Hydrogen in a spherical cavity with a harmonic potential: local-energy bounds

In atomic units, H = −½∇² − 1/r + 0.00125r² acts in the 3D continuum region r < 6, with ψ = 0 at r = 6. Bound E, the lowest level with ℓ = 2, from both sides. Levels are counted within that sector.

Bounds, including intermediate ones, are rounded outwards (lower ones down, upper ones up). Gaps and shortfalls come from the printed numbers.

The term 0.00125r² is at least 0. Removing the wall at r = 6 lowers every level, to the Coulomb level n = 2 + 1 = 3, so E ≥ −1²/(2·3²) ≥ −0.05556. A share 0.35 of the kinetic energy holds −1/r above its level n = 3, −(1/18)/0.35. The other 0.65 sees the empty cavity, whose lowest level exceeds 0.4613, so E ≥ 0.65·0.4613 − (1/18)/0.35 ≥ 0.1411. The tangent 1/r ≤ (51/32)/r² + 8/51 turns the empty cavity's Bessel order 5/2 into 7/4. That function's first positive zero exceeds 4.816, so E ≥ 4.816²/72 − 8/51 ≥ 0.1652.

Put r = 6x and write the radial function as r² f(x). On 0 < x < 1,
  Hf = [−25x f″ − 150f′ − (300 − 81x³)f]/(1800x).
The boundary condition is f(1) = 0. If f > 0 inside, E lies between the extremes of the local energy e = Hf/f (Barta). For e to stay finite, f needs f′(0) = −2f(0) (the cusp) and f″(1) = −6f′(1).

Degree 3 allows:
  f = (1 − x)(5 − 5x + x²) = 5 − 10x + 6x² − x³,
  f′ = −10 + 12x − 3x²,
  f″ = 12 − 6x,
  1800x·Hf = 900x − 1200x² + 705x³ − 810x⁴ + 486x⁵ − 81x⁶,
  e = (300 − 100x + 135x² − 135x³ + 27x⁴)/(3000 − 3000x + 600x²).
Expand both polynomials in x^j(1 − x)^(4 − j):
j | numerator | denominator | ratio
0 | 300 | 3000 | 0.100
1 | 1100 | 9000 | 0.122
2 | 1635 | 9600 | 0.170
3 | 1035 | 4200 | 0.246
4 | 227 | 600 | 0.378
The denominators are positive, so f has no other zero and e is a weighted mean of the ratios. Rows 0 and 4, rounded outwards, prove 0.100 ≤ E ≤ 0.379.

Degree 5 does better:
  f = (1 − x)(41 − 41x − 14x² + 29x³ − 9x⁴) = 41 − 82x + 27x² + 43x³ − 38x⁴ + 9x⁵,
  f′ = −82 + 54x + 129x² − 152x³ + 45x⁴,
  f″ = 54 + 258x − 456x² + 180x³,
  1800x·Hf = 15150x − 33900x² + 24621x³ − 6492x⁴ − 513x⁵ + 3483x⁶ − 3078x⁷ + 729x⁸,
  e = (5050 − 6250x + 1957x² − 207x³ − 378x⁴ + 783x⁵ − 243x⁶)/(24600 − 24600x − 8400x² + 17400x³ − 5400x⁴).
Expand both polynomials in x^j(1 − x)^(6 − j):
j | numerator | denominator | ratio
0 | 5050 | 24600 | 0.2053
1 | 24050 | 123000 | 0.1955
2 | 46457 | 237600 | 0.1955
3 | 46121 | 229800 | 0.2007
4 | 23993 | 119400 | 0.2009
5 | 6284 | 32400 | 0.1940
6 | 712 | 3600 | 0.1978
Rows 5 and 0, rounded outwards, prove 0.1939 ≤ E ≤ 0.2053. Subdivision sharpens that to 0.1967 ≤ E ≤ 0.2053, with e least near x = 0.93.

The next level in the sector is Δ ≈ 0.620 higher. Polynomials fitted to flatten e about a numerical solution's energy, checked exactly, give:
degree | lower | upper | gap/Δ | seconds
5 | 0.1957 | 0.2011 | 0.0087 | 0.008
7 | 0.19813 | 0.19826 | 2.1e-4 | 0.01
9 | 0.1981911 | 0.1981952 | 6.6e-6 | 0.01
11 | 0.198193141 | 0.198193215 | 1.2e-7 | 0.02

At E ≈ 0.1982 the eigenfunction's series begins 1 − 2x + 0.695x² + 0.842x³ − 0.466x⁴ − 0.258x⁵, and f/41 begins 1 − 2x + 0.659x² + 1.05x³ − 0.927x⁴ + 0.220x⁵. The printed f of degree 5 has ⟨r⟩ ≈ 3.663, against 3.663 for the eigenfunction (both uncertified). Its bounds are 0.014 Δ apart, while its mean energy is only 1.3e-7 Δ above E (from unrounded values). The comparison bounds fall short of the best upper bound by 0.41 Δ (free atom), 0.092 Δ (shared kinetic energy) and 0.053 Δ (inverse-square tangent).

Local-energy bounds on the same level as the outer wall moves:
outer wall's r | lower | upper
4.2 | 0.55332 | 0.55333
5.4 | 0.27310 | 0.27311
6 | 0.19819 | 0.19820
7.8 | 0.08309 | 0.08310